The order of the low levels of two electrons on six charges 1/3 (line, R = 5 bohr)

Two electrons move in the continuum around fixed point charges: X(1), X(2), X(3), X(4), X(5) and X(6) lie on a line in that order, with spacing R, where R = 5. In atomic units Ĥ = h₁ + h₂ + 1/r₁₂, with h = −∇²/2 − (1/3)/r_X(1) − (1/3)/r_X(2) − (1/3)/r_X(3) − (1/3)/r_X(4) − (1/3)/r_X(5) − (1/3)/r_X(6). Energies omit the Coulomb energy among the centres, 5·(1/9)/5 + 4·(1/9)/10 + 3·(1/9)/15 + 2·(1/9)/20 + (1/9)/25 ≈ 0.193. The point group is D∞h, of whose rotations about the z axis only multiples of 45° are used to sort the states. Levels are numbered 1¹Σg⁺, 2¹Σg⁺, … in each sector. How much of their order can be proved?

Bounds are rounded outwards (lower ones down, upper ones up). Gaps come from the printed numbers.

The states of h below −0.095 are counted by the eigenvalues above 1 of its Birman–Schwinger kernel. Expanding that in 1224 Sturmians, with a bound on the rest, shows that eigenvalue number 24 is at most 0.998, so there are only 23: 5×σg + 4×σu + 3×πu + 2×πg + δg + δu. Gaussian orbitals |i⟩ approximate those, and σu + σg more allow for correlation. Bounds on their residuals prove h ≥ Σ eᵢ|i⟩⟨i| − 0.095(1 − P), where P projects on all 25. These are the main ones used below, with their radius about the centre of charge, their mean inverse distance from each kind of centre (which shows where they sit) and their e:

orbital | √⟨r²⟩ | ⟨1/r_X(1)⟩ | ⟨1/r_X(2)⟩ | ⟨1/r_X(3)⟩ | e
1σg | 5.19 | 0.09 | 0.17 | 0.29 | −0.2880
1σu | 7.74 | 0.12 | 0.22 | 0.19 | −0.2616
2σg | 9.22 | 0.15 | 0.20 | 0.16 | −0.2318
2σu | 10.2 | 0.17 | 0.14 | 0.18 | −0.1986
3σg | 12 | 0.18 | 0.15 | 0.13 | −0.1619

Without repulsion a configuration has its bare energy, the sum of its e. A state with an electron outside P is only known to lie above −0.2880 − 0.095 = −0.3830, a ceiling on every bound from these orbitals. Bazley's projection restores part of the repulsion: by Cauchy–Schwarz, 1/r₁₂ is at least the operator that is (Q r₁₂ Q)⁻¹ on a set Q of configurations and 0 elsewhere, so that replacement lowers every level. Here Q holds all 625 products, and the true Ĥ in the same space gives upper bounds (22 s). Each gap is relative to the level's distance below the one-electron ion at −0.287.

level | leading configuration (uncertified) | its bare energy | lower | upper | gap
1¹Σg⁺ | (1σu)² 35% | −0.2616 − 0.2616 = −0.5232 | −0.461 | −0.459 | 1.2%
1³Σu⁺ | 1σg 1σu 74% | −0.2880 − 0.2616 = −0.5496 | −0.461 | −0.458 | 1.8%
1¹Σu⁺ | 1σg 2σu 43% | −0.2880 − 0.1986 = −0.4866 | −0.426 | −0.424 | 1.5%
1³Σg⁺ | 1σg 2σg 75% | −0.2880 − 0.2318 = −0.5198 | −0.426 | −0.423 | 2.2%
2¹Σg⁺ | (2σg)² 32% | −0.2318 − 0.2318 = −0.4636 | −0.410 | −0.407 | 2.5%
2³Σu⁺ | 1σu 2σg 48% | −0.2616 − 0.2318 = −0.4934 | −0.407 | −0.404 | 2.6%
3¹Σg⁺ | 1σg 3σg 49% | −0.2880 − 0.1619 = −0.4499 | −0.390 | −0.387 | 3.0%
3³Σu⁺ | 1σg 2σu 64% | −0.2880 − 0.1986 = −0.4866 | −0.389 | −0.386 | 3.0%

The same calculation puts every other level at −0.383 or above, so exactly 4·1 + 4·3 = 16 states lie lower, counting each level's spin and spatial degeneracy. The proved order is {1¹Σg⁺, 1³Σu⁺} < {1¹Σu⁺, 1³Σg⁺} < {2¹Σg⁺, 2³Σu⁺} < {3¹Σg⁺, 3³Σu⁺}, with overlapping enclosures in braces.

Separate Temple–Lehmann bounds with correlated Gaussians narrow 1¹Σg⁺ to [−0.45914742, −0.45914186], 1³Σu⁺ to [−0.45869195, −0.45868771], 1¹Σu⁺ to [−0.4242141, −0.4242014] and 2¹Σg⁺ to [−0.407608, −0.407511]. That sharpens the order to 1¹Σg⁺ < 1³Σu⁺ < {1³Σg⁺, 1¹Σu⁺} < 2¹Σg⁺ < 2³Σu⁺ < {3¹Σg⁺, 3³Σu⁺}.